Eight impenetrable particles of unequal masses

Point particles of masses 1, 2, 2, 4, 2, 4, 2 and 2 keep that order in a hard box of length 1. H = −Σ(1/mᵢ)∂ᵢ², and ψ vanishes at every contact, so this is a billiard in an 8-simplex. Bound its ground energy E, in units of π².

Bounds are rounded outwards (lower ones down, upper ones up). Percentages come from the printed bounds.

Equal masses m are free fermions with E = 204/m, and adding mass lowers E, so 51 ≤ E ≤ 204.

Let s₀, …, s₈ be the gaps. Their product φ is positive, and its local energy Hφ/φ, whose minimum is a lower bound (Barta), is 2/(s₀s₁) + 1/(s₁s₂) + 1/(s₂s₃) + 1/(2s₃s₄) + 1/(s₄s₅) + 1/(2s₅s₆) + 1/(s₆s₇) + 1/(s₇s₈). Apply AM–GM with the weights (8, 4, 5, 3, 5, 3, 5, 6)/39. The resulting monomial is least at s = (8, 12, 9, 8, 8, 8, 8, 11, 6)/78, so π²E ≥ 8×39³/(6⁶·8⁵²·9⁹·10¹⁵·11¹¹·12²⁴)^(1/39), or E ≥ 62.44.

Dropping the kinetic energy of every (k + 1)-th particle turns it into a wall that may stand anywhere. A block between walls costs e/length², and by Hölder the blocks together cost at least (Σ∛e)³. Unequal blocks are triangles and tetrahedra, certified by finite elements. Their e and all cube roots are rounded down.

k | frozen particles | blocks' masses and e | cost
1 | 1, 3, 5, 7 | (2) 1/2; (4) 1/4; (4) 1/4; (2) 1/2 | (0.793 + 0.629 + 0.629 + 0.793)³ ≥ 23.00
1 | 2, 4, 6, 8 | (1) 1; (2) 1/2; (2) 1/2; (2) 1/2 | (1 + 0.793 + 0.793 + 0.793)³ ≥ 38.58
2 | 1, 4, 7 | (2, 2) 5/2; (2, 4) 1.821; (2) 1/2 | (1.357 + 1.221 + 0.793)³ ≥ 38.30
2 | 2, 5, 8 | (1) 1; (2, 4) 1.821; (4, 2) 1.821 | (1 + 1.221 + 1.221)³ ≥ 40.77
2 | 3, 6 | (1, 2) 3.643; (4, 2) 1.821; (2, 2) 5/2 | (1.538 + 1.221 + 1.357)³ ≥ 69.73
3 | 1, 5 | (2, 2, 4) 5.629; (4, 2, 2) 5.629 | (1.778 + 1.778)³ ≥ 44.96
3 | 2, 6 | (1) 1; (2, 4, 2) 5.861; (2, 2) 5/2 | (1 + 1.802 + 1.357)³ ≥ 71.93
3 | 3, 7 | (1, 2) 3.643; (4, 2, 4) 4.446; (2) 1/2 | (1.538 + 1.644 + 0.793)³ ≥ 62.80
3 | 4, 8 | (1, 2, 2) 9.163; (2, 4, 2) 5.861 | (2.092 + 1.802)³ ≥ 59.04

Each particle moves in k of its k + 1 rows, so E ≥ 23.00 + 38.58 ≥ 61.58, E ≥ (38.30 + 40.77 + 69.73)/2 ≥ 74.40 and E ≥ (44.96 + 71.93 + 62.80 + 59.04)/3 ≥ 79.57. From above, try Πsᵃ, with a power a for each gap.

gap | adjacent Σ1/m | a | Σ(1/m)/(2a − 1) | mean s
s₀ | 1 | 3/2 | 1/2 | 4/36 = 0.111
s₁ | 1 + 1/2 = 3/2 | 7/4 | 3/5 | 4.5/36 = 0.125
s₂ | 1/2 + 1/2 = 1 | 3/2 | 1/2 | 4/36 = 0.111
s₃ | 1/2 + 1/4 = 3/4 | 3/2 | 3/8 | 4/36 = 0.111
s₄ | 1/4 + 1/2 = 3/4 | 3/2 | 3/8 | 4/36 = 0.111
s₅ | 1/2 + 1/4 = 3/4 | 3/2 | 3/8 | 4/36 = 0.111
s₆ | 1/4 + 1/2 = 3/4 | 3/2 | 3/8 | 4/36 = 0.111
s₇ | 1/2 + 1/2 = 1 | 3/2 | 1/2 | 4/36 = 0.111
s₈ | 1/2 | 5/4 | 1/3 | 3.5/36 = 0.097

With Σ(2a + 1) = 36 and the fourth column's sum, Dirichlet's integral gives π²E ≤ 35×34×(59/15)/4. A polynomial factor improves on it:

degree | terms | E ≤ | excess over 79.57 | time
0 | 1 | 118.6 | 49% | 7 ms
1 | 9 | 117.2 | 47% | 7 ms
2 | 45 | 108.6 | 36% | 10 ms
3 | 165 | 106.6 | 34% | 40 ms

So 79.57 ≤ E ≤ 106.6, where the lower bound is that of k = 3. The last trial state has the mean gaps (0.116, 0.134, 0.118, 0.107, 0.106, 0.106, 0.106, 0.115, 0.092).